The order of levels in a three-term power-law potential in three dimensions

A particle in three dimensions has H = −∇² + V with V = r⁴/2 − r/4 − 4/r (ħ²/2m = 1). Let E(n, ℓ) be the level with n radial nodes and angular momentum ℓ ≥ 0. Place E(1, 1) among the nodeless levels E(0, ℓ).

Bounds are rounded outwards (lower ones down, upper ones up). Percentages come from the rounded numbers as printed.

Sector ℓ = 1. Writing ψ = rYf(r), with Y a spherical harmonic, makes f a radial function in 5 dimensions, with ∇²f = f″ + 4f′/r and weight r⁴. The isotonic potential V₀ = 49r²/16 − 623/(1024r²) has levels eₙ = (7/4)(4n + 73/16). Since
  r²(V − V₀ + 182/25) = r⁶/2 − 49r⁴/16 − r³/4 + 182r²/25 − 4r + 623/1024 = (r − 5/3)²[(r − 1/3)²(r²/2 + 2r + 55/144) + 2(r − 7/24)² + 73/21600] + 41r/810 + 6359/746496 ≥ 0
min–max gives E(1, 1) ≥ 959/64 − 182/25 = 12327/1600.

Take φ = r² e^(−4r) and the orthogonal χ = (r − 9/8)φ. Matrix elements are taken as (g, Hh) = ∫(g′h′ + Vgh). Averaging over the normalized φ², ⟨rⁿ⁺¹⟩/⟨rⁿ⟩ = (n + 9)/8, so ⟨1/r²⟩ = 8/7, ⟨1/r⟩ = 1, ⟨r⟩ = 9/8, ⟨r²⟩ = 45/32, ⟨r³⟩ = 495/256, ⟨r⁴⟩ = 1485/512, ⟨r⁵⟩ = 19305/4096 and ⟨r⁶⟩ = 135135/16384. Then
  (φ, Hφ) = ⟨r⁴/2 − r/4 + 16 − 20/r + 4/r²⟩ = 1485/1024 − 9/32 + 16 − 20 + 32/7 = 12475/7168
  (φ, Hχ) = ⟨r⁵/2 − 9r⁴/16 − r²/4 + 521r/32 − 42 + 57/(2r) − 9/(2r²)⟩ = 19305/8192 − 13365/8192 − 45/128 + 4689/256 − 42 + 57/2 − 36/7 = 675/14336
  (χ, Hχ) = ⟨r⁶/2 − 9r⁵/8 + 81r⁴/128 − r³/4 + 265r²/16 − 16465r/256 + 333/4 − 621/(16r) + 81/(16r²)⟩ = 135135/32768 − 173745/32768 + 120285/65536 − 495/1024 + 11925/512 − 148185/2048 + 333/4 − 621/16 + 81/14 = 611055/458752
  ‖χ‖² = ⟨r² − 9r/4 + 81/64⟩ = 45/32 − 81/32 + 81/64 = 9/64
The Ritz values solve (E − 12475/7168)(E − 67895/7168) = 50625/3211264, so E(0, 1) ≤ 40185/7168 − √((13855/3584)² + 50625/3211264) < 1.74 and E(1, 1) ≤ 40185/7168 + √((13855/3584)² + 50625/3211264) < 9.48.

Sector ℓ = 2, where ψ = r²f(r) times a harmonic and the weight is r⁶. The state f = e^(−a²r²/2) has ⟨rⁿ⁺²⟩/⟨rⁿ⟩ = (n + 7)/(2a²) and ⟨r⟩ = 16/(5√π·a), and kinetic energy 7a²/2. So ⟨H⟩ = 7a²/2 + 63/(8a⁴) − 4/(5√π·a) − 64a/(15√π), which has a minimum near a = 1.34, and a = 4/3 gives E(0, 2) ≤ 56/9 + 5103/2048 − 3/(5√π) − 256/(45√π) < 5.17.

Sector ℓ = 4, where ψ = r⁴f(r) times a harmonic and the weight is r¹⁰. Here H ≥ inf U with U = V + div W − W² and div W = W′ + 10W/r. For W = 3,
  div W = 30/r and W² = 9
  U = r⁴/2 − r/4 − 9 + 26/r
  r(U − 10) = r⁵/2 − r²/4 − 19r + 26 = (r − 5/3)²(r³/2 + 5r²/3 + 25r/6 + 6383/804) + (1936/1809)(r − 169/88)² ≥ 0
so E(0, 4) ≥ 10.

So E(0, 2) < E(1, 1) < E(0, 4), with 7.70 ≤ E(1, 1) ≤ 9.48, a width of 25% of its numerical height above E(0, 1). These bounds don't place E(0, 3). Numerically (uncertified), E(1, 1) ≈ 8.528, E(0, 1) ≈ 1.508, E(0, 2) ≈ 5.149, E(0, 3) ≈ 8.724 and E(0, 4) ≈ 12.409.